Bosons at fillings 1/2, 3 and 6 of the lowest Landau level, with Yukawa repulsion and a contact force

Spinless bosons on the infinite plane are confined to the lowest Landau level, with ν particles per flux quantum. Lengths are in magnetic lengths. The pair potential is v(r) = 0.5 exp(−0.8r)/r, with transform v̂(k) = 0.5 × 2π/√(k² + 0.64). A contact force adds the pseudopotential V₀ = 1. We bound ε, the least interaction energy per particle less the uniform mean field, in this projected model.

Bounds are rounded outwards: lower ones and their terms down, and upper ones (the trial states' energies) up. Gaps and percentages come from the printed numbers.

The guiding centres Rⱼ have a structure factor s = ⟨|Σⱼ exp(ik·Rⱼ)|²⟩/N ≥ 0, averaged over angles and without the mean density's peak. Write x = k² and [f] = ∫s f exp(−x/2) dx. A particle has on average aₘ = 2ν − 2(−1)ᵐ + [Lₘ] ≥ 0 partners of relative angular momentum m, with Laguerre's Lₘ(x). The statistics make aₘ = 0 for odd m. With U = 1 + v̂/(4π), ε = ε₀ + [U]/2, where ε₀ = −½∫U exp(−x/2) dx = −1.18283, rounded down. Since s ≥ 0, any W ≤ U has [W] ≤ [U]. A certificate is a W whose moment the constraints bound from below. Interval arithmetic proves each inequality for all x > 0.

ν = 1/2.
W = 1.15L₀ + 0.02L₁ = 1.17 − 0.02x ≤ U

x | 0.5 | 1 | 2 | 4 | 7 | 10 | 15
U | 1.234 | 1.195 | 1.154 | 1.116 | 1.090 | 1.077 | 1.063
W | 1.160 | 1.150 | 1.130 | 1.090 | 1.030 | 0.970 | 0.870

So [W] = 2.26 − 2.34ν + 1.15a₀, and ε ≥ −1.18283 + 0.54500 = −0.63783.

ν = 3.
W = −0.195L₁ + 0.025L₃ = −0.17 + 0.12x + 0.075x²/2 − 0.025x³/6 ≤ U

x | 0.5 | 1 | 2 | 4 | 7.4 | 10 | 15
U | 1.234 | 1.195 | 1.154 | 1.116 | 1.088 | 1.077 | 1.063
W | −0.101 | −0.017 | 0.187 | 0.643 | 1.083 | 0.613 | −3.995

So [W] = 0.34 + 0.34ν, and ε ≥ −1.183 + 0.680 = −0.503.

ν = 6. Use the same certificate.

So [W] = 0.34 + 0.34ν, and ε ≥ −1.183 + 1.190 = 0.007.

From above, a condensate with one vortex in each cell of area 2π has ε = νΣU(G²) exp(−G²/2), over nonzero reciprocal vectors. The triangular lattice's first shells, of six each, have G² = 4π/√3 times 1, 3 and 4, where U = 1.089, 1.053 and 1.046. The table sums all shells, unrounded. Laughlin's 1/p state has aₘ = 0 for m < p, so its energy is at most the largest that the constraints then allow.

State | ν = 1/2 | ν = 3 | ν = 6
triangular vortex lattice | 0.0869 | 0.53 | 1.05
square vortex lattice | 0.0987 | 0.60 | 1.19
Laughlin fluid | −0.5942 (1/2) | – | –
domains of Laughlin's 1/2 and a vortex lattice | – | 0.83 (lattice at ν = 13/4) | –

Optimized lower bounds follow, first from the pair constraints up to a given m, and last with one group of them left out.

Constraints | ν = 1/2 | ν = 3 | ν = 6 | Time
s ≥ 0 alone | −1.1829 | −1.19 | −1.19 | –
m ≤ 1 | −0.6248 | −1.19 | −1.19 | 0.03 s
m ≤ 3 | −0.6248 | −0.50 | 0.01 | 0.03 s
m ≤ 5 | −0.6238 | −0.46 | 0.05 | 0.04 s
m ≤ 7 | −0.6235 | −0.46 | 0.05 | 0.04 s
m ≤ 11 | −0.6233 | −0.45 | 0.07 | 0.07 s
m ≤ 15 | −0.6233 | −0.45 | 0.07 | 0.1 s
m ≤ 19 | −0.6233 | −0.45 | 0.07 | 0.1 s
m ≤ 19 without the statistics' zeros | −0.6246 | −1.19 | −1.19 | –
m ≤ 19 without aₘ ≥ 0 | −0.9222 | −0.49 | 0.03 | –

With gaps relative to |ε₀|:
At ν = 1/2, −0.6233 ≤ ε ≤ −0.5942 (2.5%).
At ν = 3, −0.45 ≤ ε ≤ 0.53 (83%).
At ν = 6, 0.07 ≤ ε ≤ 1.05 (83%).

The first amplitudes at the relaxations' optima are uncertified, and 0 means under 0.0005.

m | 0 | 2 | 4 | 6
pseudopotential Vₘ | 1.22 | 0.0197 | 0.00597 | 0.00246
ν = 1/2: aₘ with pair constraints | 0 | 1.58 | 5.18 | 0
ν = 3: aₘ with pair constraints | 5.35 | 19.71 | 0 | 20.59
in the best trial state | 6.96 | 18.39 | 0 | 25.71
ν = 6: aₘ with pair constraints | 12.30 | 38.12 | 0 | 46.07
in the best trial state | 13.92 | 36.79 | 0 | 51.43